Delsarte–Yudin bounds for 27 particles on a circle with the double-Gaussian potential exp(−1.5r²) − 0.25 exp(−0.375r²)

N = 27 classical particles lie on the unit circle in ℝ², and r is the chord between two. The energy E sums exp(−1.5r²) − 0.25 exp(−0.375r²) over all 351 pairs, and E₀ is its minimum. Particles may coincide.

Bounds, including those on the energy's second difference in N, are rounded outwards (lower ones down, upper ones up). Gaps and the slack on the trial come from the printed bounds, and shares of the slack are rounded so that they add up.

Write exp(−1.5r²) − 0.25 exp(−0.375r²) as f(t), with t = x·y = 1 − r²/2. For a pair at the angle θ put P_k(t) = cos kθ. By the addition theorem, each structure factor S_k = 1 + (2/27) Σ_pairs P_k(t) is a sum of squares. For h = Σ c_k P_k,
E = 364.5 c₀ − 13.5 h(1) + Σ_pairs (f − h) + 13.5 Σ_(k≥1) c_k S_k,
so E₀ ≥ 364.5 c₀ − 13.5 h(1) if h ≤ f and c₁, c₂, … ≥ 0. Numerically f = 0.108 + 0.299 P₁ + 0.206 P₂ + 0.0934 P₃ + 0.0322 P₄ + 0.00907 P₅ + 0.00216 P₆ + 0.000445 P₇ + (8.10×10⁻⁵) P₈ + … No coefficient with 1 ≤ k ≤ 20 is below −10⁻⁵.

Linear programs find h, and interval arithmetic proves h ≤ f. The dual optimum (uncertified) gives a particle w partners at each contact point t, and its first negative S_k shows the least degree worth trying next.
degree | t (w) with w ≥ 0.01 | f(t) | lower bound | next S_k ≤ −0.002 (k ≤ 30) | seconds
1 | −0.038 (26) | −0.07 | −24.8 | S₂ = −25 | 0.04
2 | −1 (8.9), 0.46 (17.1) | −0.053, 0.031 | 0.8 | S₃ = −25 | 0.06
3 | −0.713 (13.3), 0.672 (12.7) | −0.063, 0.178 | 19.0 | S₄ = −25 | 0.08
4 | −1 (5.4), −0.321 (10.7), 0.778 (10) | −0.053, −0.074, 0.302 | 26.27 | S₅ = −25 | 0.05
5 | −0.868 (8.9), −0.016 (8.9), 0.838 (8.2) | −0.058, −0.069, 0.394 | 28.453 | S₆ = −25 | 0.07
7 | −0.925 (6.7), −0.391 (6.7), 0.365 (6.6), 0.901 (6) | −0.056, −0.073, −0.006, 0.511 | 29.1094 | S₈ = −24 | 0.05
9 | −0.952 (5.4), −0.593 (5.4), −0.012 (5.3), 0.57 (5.3), 0.931 (4.7) | −0.055, −0.067, −0.069, 0.094, 0.576 | 29.134342 | S₁₀ = −24 | 0.06
12 | −1 (2.1), …, −0.13 (4.1), 0.34 (4.1), 0.73 (4), 0.953 (3.5) | −0.053, …, −0.073, −0.014, 0.241, 0.627 | 29.134947 | S₁₃ = −23 | 0.05
30 | −0.994 (1.6), …, 0.962 (0.29), 0.966 (0.31), 0.969 (0.27), 0.982 (0.68) | −0.054, …, 0.649, 0.659, 0.667, 0.701 | 29.1349484 | – | 0.03

The best of 300 descents has, numerically, the same distances around every particle. Its pairs lie at t = −0.993 (×27), −0.940 (×27), −0.835 (×27), −0.686 (×27), −1/2 (×27), −0.287 (×27), −0.058 (×27), 0.174 (×27), 0.396 (×27), 0.597 (×27), 0.766 (×27), 0.894 (×27), 0.973 (×27), where f = −0.05354, −0.05539, −0.05905, −0.06423, −0.07005, −0.07418, −0.07123, −0.05070, 0.004427, 0.1138, 0.2859, 0.4960, 0.6773 (at the unrounded t). Its S_k start 0, 0, 0, 0, 0, 0, 0, 0. Its verified energy gives 29.1349484 ≤ E₀ ≤ 29.1349485. Random positions average 37.806, so the correlation energy (the amount that the upper bound saves) is 8.671. Relative to the correlation energy, the gap is 622% at degree 1, 327% at 2, 117% at 3, 33% at 4, 7.9% at 5, 0.29% at 7, 0.0070% at 9, under 0.0001% at 12 and under 0.0001% at 30.

A short certificate is exactly
h = 0.1077059 + 0.298708 P₁ + 0.206165 P₂ + 0.093416 P₃ + 0.032231 P₄ + 0.009066 P₅ + 0.002158 P₆ + 0.000445 P₇ + 0.00008 P₈ + 0.000012 P₉,
with h ≤ f proved on 12 subintervals. It has h(1) = 0.7499869 against f(1) = 0.75, so E₀ ≥ 29.133977. Its slack on the trial is 0.000972. From unrounded values, the S_k supply under 0.1% of that. The table shares out the rest, assigning the trial's pairs to the nearest local minimum of f − h.
t | P₁, P₂, P₃, P₄, P₅, P₆, P₇, P₈, P₉ | f | h | pairs | share of slack
−0.953 | −0.953, 0.816, −0.603, 0.333, −0.032, −0.273, 0.551, −0.778, 0.932 | −0.0549298 | −0.0549309 | 81 | 20.8%
−0.565 | −0.565, −0.362, 0.974, −0.739, −0.139, 0.896, −0.873, 0.091, 0.77 | −0.0681604 | −0.0681616 | 54 | 10.7%
−0.072 | −0.072, −0.99, 0.215, 0.959, −0.353, −0.908, 0.483, 0.838, −0.604 | −0.0717686 | −0.0717698 | 81 | 22.0%
0.549 | 0.549, −0.397, −0.985, −0.684, 0.234, 0.941, 0.8, −0.063, −0.869 | 0.0802095 | 0.0802094 | 54 | 9.1%
0.933 | 0.933, 0.741, 0.45, 0.098, −0.267, −0.596, −0.845, −0.981, −0.985 | 0.5801645 | 0.5801632 | 81 | 37.4%

The same h gives E₀ ≥ 0.05385295N² − 0.37499345N for every N.
N | lower | upper
25 | 24.283257 | 24.284078
26 | 26.654764 | 26.655659
27 | 29.133977 | 29.1349485
28 | 31.72089 | 31.72195
29 | 34.41552 | 34.41666
With the best bounds for 27, this puts E₀(28) − 2E₀(27) + E₀(26) between 0.1057 and 0.1078.